A moment bootstrap for the spinless t–V model on the stub chain at n = 1/3

Spinless fermions move on an infinite one-dimensional lattice with sites A, B and C in each cell. Each cell's bonds, with the far end's cell offset in brackets, are of two types:
  α (backbone): A–B, B–A(1), with t = 1, V = −0.5
  β (stubs): A–C, with t = 0.7, V = −0.35
Coordination numbers are 3 for A, 2 for B, and 1 for C.

  H = Σ_bonds [−t T_ij + V n_i n_j],

with T_ij = c†_i c_j + h.c. and n_i = c†_i c_i. There are n = 1/3 fermions per site, or 1 per cell, and e is the ground-state energy per site. Which families of operators raise the lower bound on e most?

Bounds on e are rounded outwards (lower ones down, upper ones up). Gaps and percentages come from the rounded bounds.

For any operators O_a, the matrix ⟨O_a† O_b⟩ is positive semidefinite. The expectation values (moments) of a ground state averaged over the symmetries of H obey this. So the least energy of all symmetric moments that do, and that have the given density, is a lower bound, which a sum of squares certifies. Sites are named by position, so B1 is site B of cell 1. The equations of motion
  [c(A1), H] = −[c(B0) + c(B1)] − 0.7 c(C1) − 0.5 [n(B0) + n(B1)] c(A1) − 0.35 n(C1) c(A1),
  [c(B0), H] = −[c(A0) + c(A1)] − 0.5 [n(A0) + n(A1)] c(B0),
  [c(C0), H] = −0.7 c(A0) − 0.35 n(A0) c(C0)
suggest which O to try.

Positive density matrices on single bonds, kept throughout, give e ≥ −0.706321. At that optimum the amplitudes g = ⟨c†_i c_j⟩ around site A have Σg² = 2 × 0.472² + 0.165² ≈ 0.473, above Pauli's limit ⟨n⟩(1 − ⟨n⟩) = 0.500 × 0.500 ≈ 0.250. Operators are taken from windows: those of radius 0 to 7, counted in bonds, around the sites A0 B0 hold 2, 5, 8, 11, 14, 17, 20 and 23 sites. Taking as O every c_i and c†_i in the largest window gives −0.546250. With windows of radius 0, 1, 2, 3, 5 and 7 this bound is −0.706321, −0.569920, −0.553895, −0.549387, −0.546861 and −0.546250.

Upper bounds come from trial states. Uncorrelated sites, filled at random, have energy −0.05. A Hartree–Fock state with about equal densities on equivalent sites gives e ≤ −0.533105. A matrix-product state of bond dimension 16 gives e ≤ −0.534680. A gap is the distance from a lower bound to −0.534680, relative to the energy −0.05 + 0.534680 = 0.484680 gained over the uncorrelated sites.

Each round now tries every remaining family and keeps the best. One-site operators fill the window of radius 7, and the others that of radius 6, which has 19 bonds. Here a pair i, j is a bond; a triple i, j, k is any three connected sites; l is two bonds from i; ñ_i = n_i − ½. Adjoints are included. The 6-site ρ is the density matrix of the sites A0 B0 A1 B1 C1 A2. A ground state also has ⟨[H, O]⟩ = 0, which is tried for number-conserving O of low degree whose equation needs no new moments. Trials above a size limit were skipped. Each entry is the rise of the rounded lower bound, in percent of the distance 0.011570 from −0.546250 to the upper bound, and 0 stands for anything under 0.05.
family | new moments at first | round 1 | round 2 | round 3
{n_i, c†_i c_j} | 166 | 19.4 | 0 | 0
c_i c_j | 35 | 0 | 0 | 0
ñ_i c_j | 234 | 82.1 | kept | kept
ñ_i ñ_j | 35 | 0 | 0 | 0
c†_i c_j c_k | 627 | 42.1 | 11.2 | not tried
ñ_i ñ_j c_k | 654 | 3.1 | 10.3 | not tried
c_i c_j c_k | 74 | 0 | 0.1 | 0
c†_i c_l | 107 | 0 | 0 | 0
c_i c_l | 58 | 0 | 0 | 0
ñ_i c_l | 340 | 0 | 11.3 | kept
6-site ρ | 252 | 71.2 | 7.9 | 0.8
⟨[H, O]⟩ = 0 | 0 | no equations | 1.1 | 0.3
Once ñ_i c_j is in, the gain from ñ_i c_l grows from 0% to 11.3%. Once ñ_i c_j is in, the gain from ñ_i ñ_j c_k grows from 3.1% to 10.3%. Most of what 6-site ρ offered in round 1 is also supplied by ñ_i c_j. Most of what c†_i c_j c_k offered in round 1 is also supplied by ñ_i c_j.

In the ladder each row adds to those above it. The last columns are some uncertified means at one optimum. Sums and limits use their unrounded values.
added | moments | largest matrix | seconds for this solve alone | lower bound | gap | T_ij on α | n_i n_j on α | T_ij on β | n_i n_j on β | Σg² | Pauli's limit
bonds only | 7 | 2 | <0.1 | −0.706321 | 35% | 0.944 | 0.000 | 0.330 | 0.000 | 0.473 | 0.250
c_i | 48 | 23 | <0.1 | −0.546250 | 2.4% | 0.585 | 0.142 | 0.462 | 0.011 | 0.224 | 0.250
ñ_i c_j | 282 | 61 | 0.2 | −0.536749 | 0.43% | 0.584 | 0.126 | 0.450 | 0.008 | 0.221 | 0.250
ñ_i c_l | 861 | 109 | 1 | −0.535439 | 0.16% | 0.585 | 0.118 | 0.452 | 0.008 | 0.222 | 0.250
6-site ρ | 1040 | 109 | 2 | −0.535341 | 0.14% | 0.585 | 0.117 | 0.452 | 0.008 | 0.222 | 0.250

From the bound −0.535341 after round 3, leaving out c_i costs 0.006621; ñ_i c_j costs 0.001140; ñ_i c_l costs 0.000498; 6-site ρ costs 0.000098.

Result: −0.535341 ≤ e ≤ −0.534680, a gap of 0.14%.